Anderson's cluster bound for the four-state quantum Potts model on the infinite face-centred cubic lattice

Each site is bonded to its twelve nearest neighbours. Each site has one of four colours. A bond with equal colours has energy J, and each change of one site's colour has amplitude −h. Enclose the ground-state energy per site, e₀, for
  (a) J = −4; h = 9
  (b) J = −4; h = 18
  (c) J = −4; h = 15
  (d) J = −4; h = 3

Bounds are rounded outwards (lower ones down, upper ones up). Percentages come from the rounded numbers as printed.

(a) The lattice contains a tetrahedron, with bonds 1–2, 1–3, 1–4, 2–3, 2–4, 3–4. Let K be the same model on this cluster, with J = −16; h = 9. Its couplings total ΣJ = −96, Σh = 36, which is what H has for 4 sites, counting half of each bond at a site. The lattice's symmetries reach every site and every bond, so all copies of K add up to a multiple of H. Hence e₀ is at least K's lowest level divided by that number of sites.

No off-diagonal element is positive, so by Perron–Frobenius some ground state is nonnegative and has every symmetry. Up to the site permutations (1 2 3 4) and (1 2), and renaming the colours, the amplitudes (with their weights) are ψ₁ on AAAA (4), ψ₂ on AAAB (48), ψ₃ on AABB (36), ψ₄ on AABC (144), ψ₅ on ABCD (24). The weight w counts the configurations that share an amplitude. K is symmetric for the squared norm Σ wψ², and ⟨K⟩ = Σ wψ(Kψ)/Σ wψ². On the amplitudes, K acts as
  (Kψ)₁ = −96ψ₁ − 108ψ₂
  (Kψ)₂ = −9ψ₁ − 66ψ₂ − 27ψ₃ − 54ψ₄
  (Kψ)₃ = −36ψ₂ − 32ψ₃ − 72ψ₄
  (Kψ)₄ = −18ψ₂ − 18ψ₃ − 70ψ₄ − 18ψ₅
  (Kψ)₅ = −108ψ₄
For any positive ψ, the lowest level is a weighted average of the entry-by-entry ratios Kψ/ψ, as the overlap of ψ with that nonnegative ground state shows. So the least ratio is a lower bound (Barta). ψ = (81, 32, 23, 18, 14) gives Kψ = (−11232, −4434, −3184, −2502, −1944), so e₀ ≥ (−139)/4 = −139/4 = −34.75.

For an upper bound, give every site the unnormalized amplitudes (1, 1, 1, 1). Two colours agree with probability 1/4, and the operator that sums all changes of a site's colour has the mean 3. With 6 bonds per site, e₀ ≤ −24·(1/4) − 9·3 = −33.

Hence −34.75 ≤ e₀ ≤ −33, a gap of 6.5% of the trial energy's depth below the spectrum's mean (at −6).

(b) The lattice contains a tetrahedron, with bonds 1–2, 1–3, 1–4, 2–3, 2–4, 3–4. Let K be the same model on this cluster, with J = −8; h = 9. Its couplings total ΣJ = −48, Σh = 36, which is what H has for 2 sites.

Now
  (Kψ)₁ = −48ψ₁ − 108ψ₂
  (Kψ)₂ = −9ψ₁ − 42ψ₂ − 27ψ₃ − 54ψ₄
  (Kψ)₃ = −36ψ₂ − 16ψ₃ − 72ψ₄
  (Kψ)₄ = −18ψ₂ − 18ψ₃ − 62ψ₄ − 18ψ₅
  (Kψ)₅ = −108ψ₄
ψ = (95, 64, 56, 50, 45) gives Kψ = (−11472, −7755, −6800, −6070, −5400), so e₀ ≥ (−850/7)/2 = −425/7 ≥ −60.7143.

For an upper bound, give every site the unnormalized amplitudes (1, 1, 1, 1). Two colours agree with probability 1/4, and the operator that sums all changes of a site's colour has the mean 3. With 6 bonds per site, e₀ ≤ −24·(1/4) − 18·3 = −60.

Hence −60.7143 ≤ e₀ ≤ −60, a gap of 1.3% of the trial energy's depth below the spectrum's mean (at −6).

(c) The lattice contains a tetrahedron, with bonds 1–2, 1–3, 1–4, 2–3, 2–4, 3–4. Let K be the same model on this cluster, with J = −16; h = 15. Its couplings total ΣJ = −96, Σh = 60, which is what H has for 4 sites.

Now
  (Kψ)₁ = −96ψ₁ − 180ψ₂
  (Kψ)₂ = −15ψ₁ − 78ψ₂ − 45ψ₃ − 90ψ₄
  (Kψ)₃ = −60ψ₂ − 32ψ₃ − 120ψ₄
  (Kψ)₄ = −30ψ₂ − 30ψ₃ − 106ψ₄ − 30ψ₅
  (Kψ)₅ = −180ψ₄
ψ = (88, 54, 46, 40, 35) gives Kψ = (−18168, −11202, −9512, −8290, −7200), so e₀ ≥ (−1867/9)/4 = −1867/36 ≥ −51.8612.

For an upper bound, give every site the unnormalized amplitudes (1, 1, 1, 1). Two colours agree with probability 1/4, and the operator that sums all changes of a site's colour has the mean 3. With 6 bonds per site, e₀ ≤ −24·(1/4) − 15·3 = −51.

Hence −51.8612 ≤ e₀ ≤ −51, a gap of 1.9% of the trial energy's depth below the spectrum's mean (at −6).

(d) The lattice contains a tetrahedron, with bonds 1–2, 1–3, 1–4, 2–3, 2–4, 3–4. Let K be the same model on this cluster, with J = −16; h = 3. Its couplings total ΣJ = −96, Σh = 12, which is what H has for 4 sites.

Now
  (Kψ)₁ = −96ψ₁ − 36ψ₂
  (Kψ)₂ = −3ψ₁ − 54ψ₂ − 9ψ₃ − 18ψ₄
  (Kψ)₃ = −12ψ₂ − 32ψ₃ − 24ψ₄
  (Kψ)₄ = −6ψ₂ − 6ψ₃ − 34ψ₄ − 6ψ₅
  (Kψ)₅ = −36ψ₄
ψ = (92, 7, 2, 1, 1) gives Kψ = (−9084, −690, −172, −94, −36), so e₀ ≥ (−2271/23)/4 = −2271/92 ≥ −24.6848.

For an upper bound, give every site the unnormalized amplitudes (9, 1, 1, 1). Two colours agree with probability 547/588, and the operator that sums all changes of a site's colour has the mean 5/7. With 6 bonds per site, e₀ ≤ −24·(547/588) − 3·(5/7) = −1199/49 ≤ −24.4693.

Hence −24.6848 ≤ e₀ ≤ −24.4693, a gap of 1.2% of the trial energy's depth below the spectrum's mean (at −6).